Blume–Emery–Griffiths model on the checkerboard lattice, with J₁, J₂, K₁, h and D

The infinite checkerboard lattice consists of the integer points (x, y) with x + y odd, with metric R² = x² + y². Only symmetries that also keep the grid of points with x and y both even count. Each site has a spin S = 0 or ±1, and H = Σ J SᵢSⱼ + Σ K Sᵢ²Sⱼ² + Σ D Sᵢ² − Σ h Sᵢ, counting each pair once, with couplings labelled by symmetry class.

class | R² | example | pairs per site
1 | 2 | (1,0) to (0,1) | 2
2 | 4 | (−1,0) to (1,0) | 1

Bound the ground-state energy per site, E₀, for (J₁, J₂, K₁, h, D) = (−5, 1, −1, 1, 2), (5, 3, 3, 1, 4), (3, 1, 1, 7, 2), (8, 7, 1, 47, −1), (5, 4, 1, 10, 1), (3, 2, 3, 5, 2) and (3, 1, −2, 12, 4).

With spatial averages M = ⟨S⟩, Q = ⟨S²⟩, C = ⟨SᵢSⱼ⟩ and X = ⟨Sᵢ²Sⱼ²⟩, the energy per site is E = 2J₁C₁ + J₂C₂ + 2K₁X₁ − hM + DQ. An inequality that holds in every state of a small cluster can be averaged over all the cluster's symmetry images. That makes it a linear constraint on these moments in any configuration, periodic or not. Below, a, b, c, … are the values on a cluster's sites, in order, and brackets give the classes of their pairs. Each step adds a constraint that the last optimum violates, and minimizes E again. The steps were picked from a wider search, with the final certificate known.

For (−5, 1, −1, 1, 2), E = −M + 2Q − 10C₁ + C₂ − 2X₁. Term by term, E ≥ −14 at the moments (M, Q, C₁, C₂, X₁) = (1, 0, 1, −1, 1).
On the site a (1,0), the integer N = a has ⟨N⟩ = M and ⟨N²⟩ = Q, so N(N−1) ≥ 0 gives L₁ = −M + Q ≥ 0. It was −1 at the last optimum; now linear programming gives E ≥ −13 at (0, 0, 1, −1, 1).
On (−1,0), (1,0) [in class 2], (a+b)(a+b−1) ≥ 0 gives L₂ = −M + Q + C₂ ≥ 0. It was −1; now E ≥ −12 at (0, 0, 1, 0, 1).
On (1,0), (0,1) [in class 1], (a−b)(a−b−1) ≥ 0 gives L₃ = Q − C₁ ≥ 0. It was −1; now E ≥ −11 at (1, 1, 1, 0, 1).
On the right triangle a (−1,0), b (1,0), c (0,1) [ac, bc in class 1; ab in 2], (a+b−c)(a+b−c−1) ≥ 0 gives L₄ = −M + 3Q − 4C₁ + 2C₂ ≥ 0. It was −2; now E ≥ −10 at (1, 1, 1, 1, 1).
The certificate is E + 10 = (2/3)L₄ + (1/3)(1 − M) + (22/3)(1 − C₁) + (1/3)(1 − C₂) + 2(1 − X₁), in which no term is negative. From above, a search of periodic cells suggests S = +1 everywhere. Per cell SᵢSⱼ sums to 4 over 4 and 2 over 2 pairs, which matches the optimum, so E₀ = −10.
Relative to the ordering energy (a uniformly random configuration’s energy minus this one’s), 4/9 + 10 = 94/9, the gap went 38%, 29%, 19%, 9.6%, 0, and dropping one constraint reopens it to 9.6% (L₄). As Q = 1 + (1/3)L₄ − (1/3)(1 − M) − (4/3)(1 − C₁) + (2/3)(1 − C₂), and Q ≤ 1 always, any configuration within ε of E₀ has 1 − ε ≤ Q ≤ 1.

For (5, 3, 3, 1, 4), E = −M + 4Q + 10C₁ + 3C₂ + 6X₁. With L₁ to L₄, E ≥ −12 at (−1, 0, −1, −1, 0).
On the sites of L₃, (a+b)(a+b+1) ≥ 0 gives L₅ = M + Q + C₁ ≥ 0. It was −2; now E ≥ −9 at (0, 1, −1, −1, 0).
On the sites of L₃, ab + a²b² ≥ 0 in all 3² states, so L₆ = C₁ + X₁ ≥ 0. It was −1; now E ≥ −3 at (0, 1, −1, −1, 1).
On the sites of L₄, (a+b+c)(a+b+c−1) ≥ 0 gives L₇ = −3M + 3Q + 4C₁ + 2C₂ ≥ 0. It was −3; now E ≥ −9/8 at (−3/8, 5/8, −1/4, −1, 1/4).
On the sites of L₄, (a+b+c)(a+b+c+1) ≥ 0 gives L₈ = 3M + 3Q + 4C₁ + 2C₂ ≥ 0. It was −9/4; now E ≥ 0 at (0, 0, 0, 0, 0).
The certificate is E = L₂ + 6L₆ + (1/2)L₇ + (1/2)L₈. Take S = 0 everywhere. Per cell SᵢSⱼ sums to 0 over 4 and 0 over 2 pairs, which matches the optimum, so E₀ = 0.
Relative to the ordering energy, 16/3, the gap went 225%, 169%, 56%, 21%, 0, and dropping one constraint reopens it to 6.3% (L₂), 84% (L₆), 38% (L₇) or 21% (L₈). For general couplings the multipliers are 3J₂ − 2D on L₂, 2J₁ + 4J₂ − 4D on L₆, (h + 5D − 6J₂)/6 on L₇, (D − h)/6 on L₈ and 2K₁ + 4D − 2J₁ − 4J₂ on X₁. Varying K₁ alone, the proof holds for K₁ ≥ 3.

For (3, 1, 1, 7, 2), E = −7M + 2Q + 6C₁ + C₂ + 2X₁. With L₁ to L₈, E ≥ −6 at (1, 1, −1/2, 1, 1/2).
On the sites of L₃, (a+b)(a+b−1) ≥ 0 gives L₉ = −M + Q + C₁ ≥ 0. It was −1/2; now E ≥ −5 at (1, 1, 0, 0, 0).
On the sites of L₃, −a² − b² + a²b² ≥ −1 in all 3² states, so L₁₀ = 1 − 2Q + X₁ ≥ 0. It was −1; now E ≥ −3 at (1, 1, 0, 0, 1).
On the sites of L₂, −a − b + ab ≥ −1 in all 3² states, so L₁₁ = 1 − 2M + C₂ ≥ 0. It was −1; now E ≥ −5/2 at (1/2, 1/2, 0, 0, 0).
On the sites of L₄, (a+b+2c−1)(a+b+2c−2) ≥ 0 gives L₁₂ = 1 − 6M + 3Q + 4C₁ + C₂ ≥ 0. It was −1/2; now E ≥ −2 at (1/2, 1/2, 0, 1/2, 0).
The certificate is E + 2 = L₆ + L₉ + L₁₀ + L₁₂. Take S = +1 where x ≡ 1 mod 2; otherwise S = 0 (2-site cell). Per cell SᵢSⱼ sums to 0 over 4 and 1 over 2 pairs, which matches the optimum, so E₀ = −2.
Relative to the ordering energy, 20/9 + 2 = 38/9, the gap went 95%, 71%, 24%, 12%, 0, and dropping one constraint reopens it to 4.7% (L₆), 3.9% (L₉), 20% (L₁₀) or 12% (L₁₂). For general couplings the multipliers are 2J₁ + 2J₂ − h on L₆, h − 6J₂ on L₉, (h − 3J₂ − D)/2 on L₁₀, J₂ on L₁₂ and (4K₁ + h + D − 4J₁ − J₂)/2 on X₁. Varying D alone, the proof holds for 2 ≤ D ≤ 4.

For (8, 7, 1, 47, −1), E = −47M − Q + 16C₁ + 7C₂ + 2X₁. With L₁ to L₁₂, E ≥ −35 at (1, 1, 1/4, 1, 1).
On the sites of L₃, (a+b−1)(a+b−2) ≥ 0 gives L₁₃ = 1 − 3M + Q + C₁ ≥ 0. It was −3/4; now E ≥ −229/8 at (5/8, 1, −1/8, 1/4, 1).
On the sites of L₃, −a − b + a² + b² + ab − a²b² ≥ 0 in all 3² states, so L₁₄ = −2M + 2Q + C₁ − X₁ ≥ 0. It was −3/8; now E ≥ −167/7 at (4/7, 4/7, 1/7, 1/7, 1/7).
On the sites of L₄, (a+b+c−1)(a+b+c−2) ≥ 0 gives L₁₅ = 2 − 9M + 3Q + 4C₁ + 2C₂ ≥ 0. It was −4/7; now E ≥ −71/3 at (2/3, 2/3, 1/3, 1/3, 1/3).
On the square a (0,−1), b (−1,0), c (1,0), d (0,1) [ab, ac, bd, cd in 1; ad, bc in 2], N = a+b+c+d has ⟨N⟩ = 4M and ⟨N²⟩ = 4Q + 8C₁ + 4C₂, so (N−2)(N−3) ≥ 0 gives L₁₆ = 3 − 10M + 2Q + 4C₁ + 2C₂ ≥ 0. It was −1/3; now E ≥ −47/2 at (3/4, 3/4, 1/2, 1/2, 1/2).
The certificate is E + 47/2 = 14L₁₀ + 6L₁₁ + 2L₁₃ + 12L₁₄ + (1/2)L₁₆. Take S = 0 at (1,0); otherwise S = +1, with periods (2,2), (2,−2) (4-site √2×√2 cell). Per cell SᵢSⱼ sums to 4 over 8 and 2 over 4 pairs, which matches the optimum, so E₀ = −47/2.
Relative to the ordering energy, 2/9 + 47/2 = 427/18, the gap went 48%, 22%, 1.5%, 0.70%, 0, and dropping one constraint reopens it to 17% (L₁₀), 7.8% (L₁₁), 8.4% (L₁₄) or 0.70% (L₁₆). Dropping just L₁₃ costs nothing. The simpler choice of S = +1 everywhere has moments (1, 1, 1, 1, 1), so the certificate's nonzero term is L₁₆ = 1, and it lies (1/2)·1 = 1/2 above the lower bound.

For (5, 4, 1, 10, 1), E = −10M + Q + 10C₁ + 4C₂ + 2X₁. With L₁ to L₁₆, E ≥ −5 at (2/7, 1, −3/7, −3/14, 1).
On the sites of L₁₆, N = a+b+c+d has ⟨N⟩ = 4M and ⟨N²⟩ = 4Q + 8C₁ + 4C₂, so N(N−1) ≥ 0 gives L₁₇ = −M + Q + 2C₁ + C₂ ≥ 0. It was −5/14; now E ≥ −65/16 at (3/8, 11/16, −1/4, 3/16, 3/8).
On the sites of L₁₆, N = a+b+c+d has ⟨N⟩ = 4M and ⟨N²⟩ = 4Q + 8C₁ + 4C₂, so (N−1)(N−2) ≥ 0 gives L₁₈ = 1 − 6M + 2Q + 4C₁ + 2C₂ ≥ 0. It was −1/2; now E ≥ −15/4 at (1/4, 3/4, −1/2, 1/2, 1/2).
The certificate is E + 15/4 = L₉ + 3L₁₀ + L₁₄ + (5/2)L₁₇ + (3/4)L₁₈. Take S = −1 at (1,0); S = 0 at (1,2); otherwise S = +1, with periods (2,2), (2,−2) (4-site √2×√2 cell). Per cell SᵢSⱼ sums to −4 over 8 and 2 over 4 pairs, which matches the optimum, so E₀ = −15/4.
Relative to the ordering energy, 14/9 + 15/4 = 191/36, the gap went 24%, 5.9%, 0, and dropping one constraint reopens it to 14% (L₁₀), 4.7% (L₁₄), 24% (L₁₇) or 5.9% (L₁₈). Dropping just L₉ costs nothing. For general couplings the multipliers are 4K₁ + D − J₂ on L₉, 2J₁ − J₂ − 2K₁ − D on L₁₀, 2J₁ − J₂ − 4K₁ − D on L₁₄, (4J₁ − 4K₁ − h − D)/2 on L₁₇ and (2J₂ + 4K₁ + h + D − 4J₁)/4 on L₁₈. Varying h alone, the proof holds for 7 ≤ h ≤ 15. Below 7 the structure is beaten by S = −1 where x ≡ 0 mod 2; otherwise S = +1 (2-site cell), with moments (0, 1, −1, 1, 1). Above 15 it is beaten by S = +1 where x ≡ 1 mod 2; otherwise S = 0 (2-site cell), with moments (1/2, 1/2, 0, 1/2, 0).

For (3, 2, 3, 5, 2), E = −5M + 2Q + 6C₁ + 2C₂ + 6X₁. With L₁ to L₁₈, E ≥ −3/4 at (1/4, 1/4, 0, 0, 0).
The certificate is E + 3/4 = 2L₆ + (1/2)L₁₇ + (3/4)L₁₈ + 4X₁. Take S = +1 at (1,0); otherwise S = 0, with periods (2,2), (2,−2) (4-site √2×√2 cell). Per cell SᵢSⱼ sums to 0 over 8 and 0 over 4 pairs, which matches the optimum, so E₀ = −3/4.
Relative to the ordering energy, 4 + 3/4 = 19/4, dropping one constraint reopens the gap to 11% (L₆) or 6.8% (L₁₈). Dropping just L₁₇ costs nothing. The simpler choice of S = +1 where x ≡ 1 mod 2; otherwise S = 0 (2-site cell) has moments (1/2, 1/2, 0, 1/2, 0), so the certificate's nonzero term is L₁₇ = 1/2, and it lies (1/2)·(1/2) = 1/4 above the lower bound.

For (3, 1, −2, 12, 4), E = −12M + 4Q + 6C₁ + C₂ − 4X₁. With L₁ to L₁₈, E ≥ −6 at (1/2, 1, 0, 0, 1).
The certificate is E + 6 = (2/3)L₁₀ + (1/3)L₁₁ + (14/3)L₁₄ + (1/3)L₁₈ + (14/3)(1 − Q). Take S = −1 at (1,0); otherwise S = +1, with periods (2,2), (2,−2) (4-site √2×√2 cell). Per cell SᵢSⱼ sums to 0 over 8 and 0 over 4 pairs, which matches the optimum, so E₀ = −6.
Relative to the ordering energy, 8/9 + 6 = 62/9, dropping one constraint reopens the gap to 29% (L₁₄) or 1.8% (L₁₈). Dropping just L₁₀ or L₁₁ costs nothing. As M = 1/2 − (2/3)L₁₀ − (1/3)L₁₁ − (2/3)L₁₄ + (1/6)L₁₈ + (1/3)(1 − Q), any configuration within ε of E₀ has 1/2 − ε ≤ M ≤ 1/2 + (1/2)ε.

The searches whose results were kept took 0.2 s.